The low levels of Li₂H₄⁹⁺ as a piece of the square lattice

Nuclei 1–6, of charges 1, 3, 1, 3, 1, 1, are fixed in the xy plane at (0,1), (1,0), (1,1), (2,0), (2,1) and (3,1). An electron in ℝ³, at distances r₁, …, r₆ from them, has H = −½Δ − 1/r₁ − 3/r₂ − 1/r₃ − 3/r₄ − 1/r₅ − 1/r₆ in atomic units. Which levels lie below −4.65125, and in what order?

Bounds are rounded outwards (lower ones down, upper ones up). Gaps come from the printed bounds.

The point group C₂v makes the sites within {1,6}, {2,4} and {3,5} equivalent. Its 4 symmetry sectors are named here by a function that belongs to each, about the centroid, (s) being the invariant one. The second level of (s) is called 2(s). One s orbital on each of the 6 sites spans 3×(s) and 3×(x), and the 18 p orbitals span 6×(s), 6×(x), 3×(z) and 3×(xz).

The table gives the distances Rᵢⱼ and, from their unrounded values, the potential of the other charges Zⱼ and ⟨H⟩ (rounded up) in each nucleus's own 1s orbital.
site | to 1 | to 2 | to 3 | to 4 | to 5 | to 6 | Σ Zⱼ/Rᵢⱼ | 1s energy
1 | 0 | 1.41 | 1 | 2.24 | 2 | 3 | 5.30 | −5.14
2 | 1.41 | 0 | 1 | 1 | 1.41 | 2.24 | 5.86 | −10.3
3 | 1 | 1 | 0 | 1.41 | 1 | 2 | 7.62 | −6.43

By Birman–Schwinger, the levels below −(3.05)²/2 are as many as the eigenvalues above 3.05 of Σ ZᵢPᵢₙ/n, where Zᵢ is site i's charge and Pᵢₙ projects on its shell n of Sturmians (hydrogen orbitals with exponent 3.05) in the inner product of −½Δ + 4.65125. Past shell N, replacing 1/n by 0 can only lower that count, and by 1/(N+1) only raise it. The larger count is finite once 10/(N+1) < 3.05, from N = 3 on. Interval arithmetic gives these numbers of levels in each sector, and of states in all:
N | (s) | (x) | (z) | others | states | time
2 | ≥1 | ≥1 | ≥0 | ≥0 | ≥2 | 20 ms
3 | 2–6 | 1–4 | 1–2 | 0–1 | 4–13 | 50 ms
4 | 2–4 | 1–3 | 1 | 0–1 | 4–9 | 60 ms
6 | 4 | 2 | 1 | 0 | 7 | 0.1 s
So exactly 7 states, not counting spin, lie below −4.65125.

Moving the exponent from 3.05 until a count changes encloses each level E.
level | N=4 (0.3 s) | N=8 (1.1 s) | N=12 (11 s) | functions | last gap/(−E)
1(s) | [−11.8, −10.0] | [−11.23, −11.00] | [−11.169, −11.095] | 1092 | 0.7%
2(s) | [−7.41, −6.47] | [−7.193, −7.120] | [−7.176, −7.153] | 1092 | 0.3%
3(s) | [−5.69, −4.52] | [−5.427, −5.369] | [−5.4170, −5.4075] | 1092 | 0.2%
4(s) | [−5.44, −3.96] | [−4.95, −4.82] | [−4.914, −4.880] | 1092 | 0.7%
1(x) | [−10.3, −7.8] | [−9.36, −8.97] | [−9.27, −9.14] | 1092 | 1%
2(x) | [−6.16, −4.50] | [−5.76, −5.60] | [−5.722, −5.678] | 1092 | 0.8%
1(z) | [−6.22, −5.49] | [−6.085, −6.052] | [−6.0794, −6.0742] | 858 | 0.09%
Of 14 pairs of levels in different sectors, these columns order 9, 14 and 14. N = 12 proves 1(s) < 1(x) < 2(s) < 1(z) < 2(x) < 3(s) < 4(s).

The first excitation, to 1(x), costs between 1.82 and 2.03.

With all lengths times 0.5, N = 12 gives 1(s) in [−17.183, −17.156], 1(x) in [−11.235, −11.203], 2(s) in [−9.833, −9.820], 1(z) in [−8.3637, −8.3616], 2(x) in [−6.219, −6.186], 3(s) in [−7.139, −7.127] and 4(s) in [−5.7072, −5.6996]. So on the way 2(x) crosses 3(s).